The lowest π level of OH⁸⁺ at R = 1.2, by local energies

In atomic units and in the 3D continuum, one electron has h = −∇²/2 − 8/r₁ − 1/r₂, with the two centres fixed 1.2 apart. Bound its lowest energy E with angular momentum 1 about the axis.

Final and intermediate bounds are rounded outwards (lower ones down, upper ones up), with their coefficients and those of P rounded in the safe direction. Gaps come from the printed bounds.

1. The united atom. Giving the centres 8/9 and 1/9 of the kinetic energy makes h an average of two atoms of charge 9, whose lowest level here has n = 2: E ≥ −9²/8 = −10.125.

2. Separation. Put ξ = (r₁ + r₂)/1.2, η = (r₂ − r₁)/1.2, x = (1 − η)/2 and ψ = ρe^(iφ)·(ξ + c)^σ·e^(βη − pξ)P(x), with σ = 10.8/(2p) − 2. Then hψ/ψ + 2p²/1.2² = (GP/P − f)/(2r₁r₂), where y = 1/(ξ + c),
f = σ[2pc + σ + 3 − 2(p(c² − 1) + c(σ + 1))y + (σ − 1)(c² − 1)y²] and GP = x(1 − x)(4(p² − β²)P + 4βP′ − P″) + (1 − 2x)((4β − 8.4)P − 2P′).
By Barta's inequality, P > 0 and GP ≥ P·max f prove that h, at angular momentum 1, is at least −2p²/R², with R the distance between the centres. P comes from the power series, and a polynomial is nonnegative on [0, 1] if its coefficients' running sums are. Here ρ and φ are cylindrical coordinates.
At p = 2.525, σ = 10.8/5.05 − 2 ≈ 0.13861, and c = 0.81 gives f ≤ 1.0021 − 0.0149y + 0.0411y² ≤ 1.0065 for 0 < y ≤ 1/1.81.
With β = 2, P = 1 − 0.704x + 0.474x² has GP − 1.0065P = 0.0015 + 0.000676x + 0.533859x² + 3.989145x³ − 4.504185x⁴, with running sums 0.0015, 0.002176, 0.536035, 4.52518, 0.020995.
So E ≥ −2·2.525²/1.2² ≥ −8.8551.
At p = 2.517, σ = 10.8/5.034 − 2 ≈ 0.14541, and c = 0.81 gives f ≤ 1.0503 − 0.0180y + 0.0428y² ≤ 1.0535 for 0 < y ≤ 1/1.81.
With β = 2, P = 1 − 0.727x + 0.412x² − 0.066x³ + 0.085x⁴ has GP − 1.0535P = 0.0005 + 0.0018505x + 0.007381588x² + 0.001107684x³ + 2.042579932x⁴ − 1.241485444x⁵ − 0.79399826x⁶, with running sums 0.0005, 0.0023505, 0.009732088, 0.010839772, 2.053419704, 0.81193426, 0.017936.
So E ≥ −2·2.517²/1.2² ≥ −8.7991.

3. A trial state. Take ρe^(iφ)·e^(−2.46ξ)Y with Y = 1 + 2.2η + 2.6η² + 2.6η³ + 1.5η⁴. The volume element is (ξ² − η²)dξ dη. So for charges Z₁ and Z₂ and a decay rate w in ξ, ⟨h⟩ = 2⟨w²(ξ² − 1) + (1 − η²)Y′²/Y² − R(Z₁ + Z₂)ξ − R(Z₁ − Z₂)η⟩/(R²⟨ξ² − η²⟩), with separate averages over ξ and η. The prefactor is harmonic, so it only changes the weights. The weight (ξ² − 1)e^(−4.92ξ) on ξ > 1 gives ⟨ξ⟩ = 8743/6068 and ⟨ξ²⟩ ≈ 2.171412. Also
Y² = 1 + 4.4η + 10.04η² + 16.64η³ + 21.2η⁴ + 20.12η⁵ + 14.56η⁶ + 7.8η⁷ + 2.25η⁸ and (1 − η²)Y′² = 4.84 + 22.88η + 56.52η² + 84.64η³ + 61.88η⁴ − 13.92η⁵ − 87.24η⁶ − 93.6η⁷ − 36η⁸.
The weight (1 − η²)Y² has mean about 3.7244387 on |η| < 1, and gives ⟨η⟩ ≈ 0.6266259, ⟨η²⟩ ≈ 0.4579679 and ⟨(1 − η²)Y′²/Y²⟩ = 98496/33961. So
⟨h⟩ ≈ 2(2.46²·1.171412 + 2.900268 − 10.8·1.440837 − 8.4·0.6266259)/(1.2²(2.171412 − 0.4579679)), and ⟨h⟩ ≤ −8.7830.

Result: −8.7991 ≤ E ≤ −8.783. Relative to the trial state's total binding, 8.783, the gaps are 15.3% (united atom), 0.82% (P of degree 2) and 0.18% (P of degree 4). Numerical separation gives −8.7855 (uncertified), 0.0136 above the lower bound and 0.0025 below the upper. At p = 2.517, the best functions of ξ and η would have max f ≈ 1.05097 and min GP/P ≈ 1.06766 (uncertified), where the proof has 1.0535 for both.
With the centres' own energy 8/1.2, the total lies between −2.1325 and −2.1163, at least 5.8675 above the separated limit −8.

Second case. One electron has h = −∇²/2 − 8/r₁ − 1/r₂, with the two centres fixed 1.8 apart.

1. The united atom. As in the last case.

2. Separation. Put ξ = (r₁ + r₂)/1.8, η = (r₂ − r₁)/1.8, x = (1 − η)/2 and ψ = ρe^(iφ)·(ξ + c)^σ·e^(βη − pξ)P(x), with σ = 16.2/(2p) − 2. Then hψ/ψ + 2p²/1.8² = (GP/P − f)/(2r₁r₂), where y = 1/(ξ + c),
f = σ[2pc + σ + 3 − 2(p(c² − 1) + c(σ + 1))y + (σ − 1)(c² − 1)y²] and GP = x(1 − x)(4(p² − β²)P + 4βP′ − P″) + (1 − 2x)((4β − 12.6)P − 2P′).
At p = 3.75, σ = 16.2/7.5 − 2 = 0.16, and c = 0.86 gives f ≤ 1.538 − 0.006y + 0.035y² ≤ 1.545 for 0 < y ≤ 1/1.86.
With β = 3.1, P = 1 − 0.9x + 0.8x² has GP − 1.545P = 0.055 + 0.2205x + 3.405x² + 10.757x³ − 14.248x⁴, with running sums 0.055, 0.2755, 3.6805, 14.4375, 0.1895.
So E ≥ −2·3.75²/1.8² = −625/72 ≥ −8.6806.
At p = 3.73, σ = 16.2/7.46 − 2 ≈ 0.17158, and c = 0.86 gives f ≤ 1.6450 − 0.0124y + 0.0371y² ≤ 1.6491 for 0 < y ≤ 1/1.86.
With β = 3.1, P = 1 − 0.925x + 0.692x² + 0.064x³ has GP − 1.6491P = 0.0009 + 0.0000175x + 0.0016928x² + 14.3608148x³ − 13.1640848x⁴ − 1.1015424x⁵, with running sums 0.0009, 0.0009175, 0.0026103, 14.3634251, 1.1993403, 0.0977979.
So E ≥ −2·3.73²/1.8² ≥ −8.5883.
At p = 3.723, σ = 16.2/7.446 − 2 ≈ 0.17566, and c = 0.86 gives f ≤ 1.6828 − 0.0146y + 0.0378y² ≤ 1.6859 for 0 < y ≤ 1/1.86.
With β = 3.2, P = 1 − 0.743x + 0.45x² − 0.007x³ + 0.259x⁴ has GP − 1.6859P = 0.0001 + 0.0045397x − 0.000777588x² + 0.013720088x³ + 13.780859288x⁴ − 9.511944344x⁵ − 3.751075244x⁶, with running sums 0.0001, 0.0046397, 0.003862112, 0.0175822, 13.798441488, 4.286497144, 0.5354219.
So E ≥ −2·3.723²/1.8² ≥ −8.5561.
At p = 3.721, σ = 16.2/7.442 − 2 ≈ 0.17683, and c = 0.86 gives f ≤ 1.6936 − 0.0152y + 0.0380y² ≤ 1.6965 for 0 < y ≤ 1/1.86.
With β = 3.2, P = 1 − 0.749x + 0.427x² − 0.065x³ + 0.114x⁴ + 0.143x⁵ has GP − 1.6965P = 0.0015 − 0.0009575x + 0.002530864x² + 0.011148564x³ − 0.006096088x⁴ + 11.357382656x⁵ − 8.790922444x⁶ − 2.062541052x⁷, with running sums 0.0015, 0.0005425, 0.003073364, 0.014221928, 0.00812584, 11.365508496, 2.574586052, 0.512045.
So E ≥ −2·3.721²/1.8² ≥ −8.5469.

3. A trial state. Take ρe^(iφ)·e^(−3.6ξ)Y with Y = 1 + 2.6η + 5η² + 11η³ + 9η⁴. The weight (ξ² − 1)e^(−7.2ξ) on ξ > 1 gives ⟨ξ⟩ = 637/492 and ⟨ξ²⟩ = 7613/4428. Also
Y² = 1 + 5.2η + 16.76η² + 48η³ + 100.2η⁴ + 156.8η⁵ + 211η⁶ + 198η⁷ + 81η⁸ and (1 − η²)Y′² = 6.76 + 52η + 264.84η² + 795.2η³ + 1537.4η⁴ + 1528.8η⁵ − 513η⁶ − 2376η⁷ − 1296η⁸.
The weight (1 − η²)Y² has mean about 16.96182 on |η| < 1, and gives ⟨η⟩ ≈ 0.731877, ⟨η²⟩ ≈ 0.569956 and ⟨(1 − η²)Y′²/Y²⟩ ≈ 5.02320. So
⟨h⟩ ≈ 2(3.6²·0.71929 + 5.02320 − 16.2·1.29472 − 12.6·0.731877)/(1.8²(1.71929 − 0.569956)), and ⟨h⟩ ≤ −8.5132.

Result: −8.5469 ≤ E ≤ −8.5132. Relative to the trial state's total binding, 8.5132, the gaps are 18.9% (united atom), 2.0% (P of degree 2), 0.88% (P of degree 3), 0.50% (P of degree 4) and 0.40% (P of degree 5). Numerical separation gives −8.5410 (uncertified). At p = 3.721, the best functions of ξ and η would have max f ≈ 1.69477 and min GP/P ≈ 1.70532 (uncertified), where the proof has 1.6965 for both.
With the centres' own energy 8/1.8, the total lies between −4.1025 and −4.0687, at least 3.8975 above the separated limit −8.